Weighted clusters for the spin-1/2 XXZ model on the bilayer triangular lattice, J = (−1, −0.2), Δ = −1.5

Spins 1/2 sit on the infinite bilayer triangular lattice. Its 2D cell has two sites (A1, A2), and A1(1,0) is A1 shifted by (1,0) cells. Each cell's seven bonds form two symmetry classes:
class 1, J₁ = −1: A1–A1(1,0), A1–A1(0,1), A1–A1(1,−1), A2–A2(1,0), A2–A2(0,1), A2–A2(1,−1) (in a layer, making separate nets)
class 2, J₂ = −0.2: A1–A2 (rungs, making dimers)
H = Σ J (SˣᵢSˣⱼ + SʸᵢSʸⱼ + Δ SᶻᵢSᶻⱼ) counts each bond once, with Δ = −1.5 and ħ = 1. Bound the ground-state energy per site, e.

Bounds are rounded outwards (lower ones down, upper ones up). Unless stated otherwise, gaps and percentages come from the printed numbers.

Let t₁, t₂ be the means of ⟨SˣSˣ + SʸSʸ⟩ over each class and z₁, z₂ those of ⟨SᶻSᶻ⟩ over each class. Then e = −3t₁ − 0.1 t₂ + 4.5 z₁ + 0.15 z₂. One bond splits by its total Sᶻ, with levels −0.875, 0.125, 0.375 in class 1; −0.175, 0.025, 0.075 in class 2. Term by term, e ≥ −3 × 0.875 − (1/2) × 0.175 = −2.7125.

Any state bounds e from above. These repeat a unit along the given cell vectors, perhaps with commuting or disjoint gates on top, so that interval arithmetic can evaluate them on the infinite lattice.
optimized unit | repeated by | e ≤
two unentangled spins | (1,0) (0,1) | −0.775 + 10⁻⁶
two spins with 7 commuting gates exp(−iθSᶻSᶻ), one a bond, in local axes | (1,0) (0,1) | −0.9649
two 12-site clusters | (3,0) (2,−4) | −0.9074
two 12-site clusters joined by six 4-site gates | (3,0) (2,−4) | −0.9621

For Anderson's cluster bound, spread one cell's total couplings, −6 for t₁, −0.2 for t₂, 9 for z₁ and 0.3 for z₂, over the matching terms in a cluster, to make an operator W. Averaged over its symmetry copies, ⟨W⟩ = 2e in the ground state, so e ≥ λ/2 for its lowest eigenvalue λ. The weights can be tuned, and other terms added with weights that cancel over equivalent places, since neither changes that average. These are six of 42 clusters tried with tuned weights, each the best trade-off of bound and simplicity in its size range, except V, picked as a weaker contrast:
I, a class-1 bond with three of its ten neighbours: A1, A1(1,0), A2, A1(0,1), A1(1,−1)
II, A1 with six of its seven neighbours: A1, A1(−1,0), A1(0,−1), A1(−1,1), A1(0,1), A1(1,−1), A2
III, A1 with its seven neighbours: A1, A2, A1(1,0), A1(−1,0), A1(0,1), A1(0,−1), A1(1,−1), A1(−1,1)
IV, a class-1 bond with its ten neighbours: A1, A1(1,0), A1(0,1), A1(1,−1), A2, A2(1,0), A1(−1,0), A1(2,0), A1(0,−1), A1(1,1), A1(−1,1), A1(2,−1)
V, a class-1 triangle with six of its twelve neighbours and three further sites: A1, A1(1,0), A1(0,1), A1(1,1), A1(1,−1), A1(−1,1), A2, A2(1,0), A2(0,1), A2(1,1), A2(1,−1), A2(−1,1)
VI, A1 with its seven neighbours and six further sites: A1, A2, A1(1,0), A1(−1,0), A1(0,1), A1(0,−1), A1(1,−1), A1(−1,1), A1(1,1), A1(−1,−1), A1(2,−1), A1(−2,1), A1(1,−2), A1(−1,2)

The table has certified lower bounds on e, with the number of free weights in brackets. The gap is from a row's best bound to the best trial state's energy, relative to that energy's magnitude, 0.9649.
cluster | sites | bonds by class | equal weights | tuned weights | added pair terms | added four-site terms | gap | seconds
I | 5 | 5+1 | −1.4551 | −1.3777 (4) | −1.3772 (6) | −1.3772 (10) | 43% | 0.1
II | 7 | 9+1 | −1.2864 | −1.1369 (8) | −1.1314 (16) | −1.1298 (122) | 17% | 0.7
III | 8 | 12+1 | −1.2059 | −1.0776 (2) | none free | −1.0776 (3) | 12% | 0.8
IV | 12 | 20+2 | −1.2276 | −1.0496 (12) | −1.0348 (30) | not run | 7.2% | 8
V | 12 | 18+6 | −1.2363 | −1.1929 (4) | −1.1928 (6) | −1.1928 (89) | 24% | 4
VI | 14 | 24+1 | −1.1277 | −1.0504 (4) | −1.0383 (10) | not run | 7.6% | 8
On IV, tuned weights close 68% of the gap from −1.2276 and added pair terms 5.6%. The 8 sites of III beat the 12 of V by 0.1152.

Number the sites of IV from 1 to 12. Each row's terms share its weight evenly.
for | terms | equal weight | mean in a ground state of that W | tuned weight
t₁ | 1–2 | −0.3 | 0.245 | −2.3
t₁ | 1–3, 1–4, 2–3, 2–4 | −1.2 | 0.251 | −1.36
t₁ | 1–7, 2–8 | −0.6 | 0.255 | −1.3
t₁ | 1–9, 1–11, 2–10, 2–12 | −1.2 | 0.268 | −2.07
t₁ | 3–10, 3–11, 4–9, 4–12 | −1.2 | 0.290 | 0.44
t₁ | 5–6 | −0.3 | 0.492 | 0.03
t₁ | 7–9, 7–11, 8–10, 8–12 | −1.2 | 0.319 | 0.56
t₂ | 1–5, 2–6 | −0.2 | 0.057 | −0.2
z₁ | 1–2 | 0.45 | −0.047 | −0.27
z₁ | 1–3, 1–4, 2–3, 2–4 | 1.8 | −0.043 | 3.2
z₁ | 1–7, 2–8 | 0.9 | −0.036 | 1.08
z₁ | 1–9, 1–11, 2–10, 2–12 | 1.8 | −0.046 | 3.01
z₁ | 3–10, 3–11, 4–9, 4–12 | 1.8 | −0.097 | 1.05
z₁ | 5–6 | 0.45 | −0.245 | 0.01
z₁ | 7–9, 7–11, 8–10, 8–12 | 1.8 | −0.117 | 0.92
z₂ | 1–5, 2–6 | 0.3 | −0.021 | 0.3
Equal weights let z₁ be −0.245 on 5–6 but −0.036 on the equivalent 1–7. Tuning gives these two terms the weights 0.010 and 0.54, and both means become −0.049 in a mixture of the tuned W's lowest states. For total Sᶻ = 0, 1, 2, 3, 4, W's lowest levels are −2.0994, −2.0981, −2.0804, −2.0331, −1.9479, and no other sector goes below the least of them. With these rounded weights, interval Cholesky factorization proves W ≥ −2.0994, so e ≥ −1.0497. The table's −1.0496 comes from a separate certificate, with the weights tuned to seven decimals.

That optimum still tells apart operators that the lattice makes equivalent. Added terms equalize the sets (a), (b) and (c) in turn, each the best of up to four tried, using eight of the 18 further free weights.
set | added terms | mean just before its turn | weight
(a) | SˣSˣ + SʸSʸ on 1–6, 2–5 | 0.193 | −0.67
(a) | SˣSˣ + SʸSʸ on 3–5, 3–6, 4–5, 4–6 | 0.231 | 0.46
(a) | SˣSˣ + SʸSʸ on 5–7, 6–8 | 0.246 | 0.09
(a) | SˣSˣ + SʸSʸ on 5–9, 5–11, 6–10, 6–12 | 0.220 | 0.12
(b) | SˣSˣ + SʸSʸ on 1–8, 2–7 | 0.215 | −0.71
(b) | SˣSˣ + SʸSʸ on 3–9, 3–12, 4–10, 4–11 | 0.232 | 0.53
(b) | SˣSˣ + SʸSʸ on 9–12, 10–11 | 0.234 | 0.18
(c) | SˣSˣ + SʸSʸ on 1–10, 1–12, 2–9, 2–11 | 0.212 | −0.91
(c) | SˣSˣ + SʸSʸ on 3–4 | 0.232 | 0.39
(c) | SˣSˣ + SʸSʸ on 3–7, 3–8, 4–7, 4–8 | 0.230 | 0.56
(c) | SˣSˣ + SʸSʸ on 9–11, 10–12 | 0.226 | −0.04
The 16 earlier weights are now −0.76, −3.1, −0.77, −1.93, 0.1, 0.01, 0.45, −0.2, 1.38, 1.55, 1.85, 2.97, 0.09, 0, 1.16, 0.3. With this rounding, W ≥ −2.0768, so e ≥ −1.0384, a gain of 0.0113. With unrounded weights, the three steps bring 45%, 15% and 40% of the gain. The table's −1.0348 comes from a separate certificate, with all 30 free weights tuned to seven decimals.

The best lower bound is the table's entry for IV with added pair terms, whose certificate isn't printed. So −1.0348 ≤ e ≤ −0.9649, which is 0.1899 to 0.2598 below the unentangled state's −0.775. Diagonalizing 16 sites with periods (3,−2) (1,2) gives an uncertified −1.0548, which the lower bound rules out for the infinite lattice.
uncertified mean | optimum of cluster IV | best trial state | difference × coefficient in e
t₁ | 0.2655 | 0.2583 | 0.0216
t₂ | 0.1712 | 0.2030 | −0.0032
z₁ | −0.0486 | −0.0375 | 0.0500
z₂ | −0.0180 | −0.0076 | 0.0016
The last column adds up to 0.0700, which differs from cluster IV's gap of 0.0699 owing to rounding.

Retuning cluster IV, without added terms, at other values of Δ gives these bounds, beside its uncertified means:
Δ | e ≥ | t₁ | t₂ | z₁ | z₂
−3 | −1.3100 | 0.24 | 0.13 | −0.06 | −0.05
−2.5 | −1.2153 | 0.25 | 0.15 | −0.06 | −0.04
−2 | −1.1282 | 0.26 | 0.17 | −0.05 | −0.02
−1 | −0.9798 | 0.28 | 0.22 | −0.04 | 0.003
−0.5 | −0.9176 | 0.28 | 0.23 | −0.04 | 0.001
0.5 | −0.8152 | 0.28 | 0.26 | −0.03 | −0.01
Used as a trial state at another Δ, the original ground state has energy e + (−3z₁ − 0.1 z₂)(Δ + 1.5), which can't be below that row's bound. Since e ≤ −0.9649, Δ = 0.5 gives 3z₁ + 0.1 z₂ ≤ (−0.8152 + 0.9649)/(−2) ≤ −0.074 and Δ = −3 gives 3z₁ + 0.1 z₂ ≥ (−1.3100 + 0.9649)/1.5 ≥ −0.231.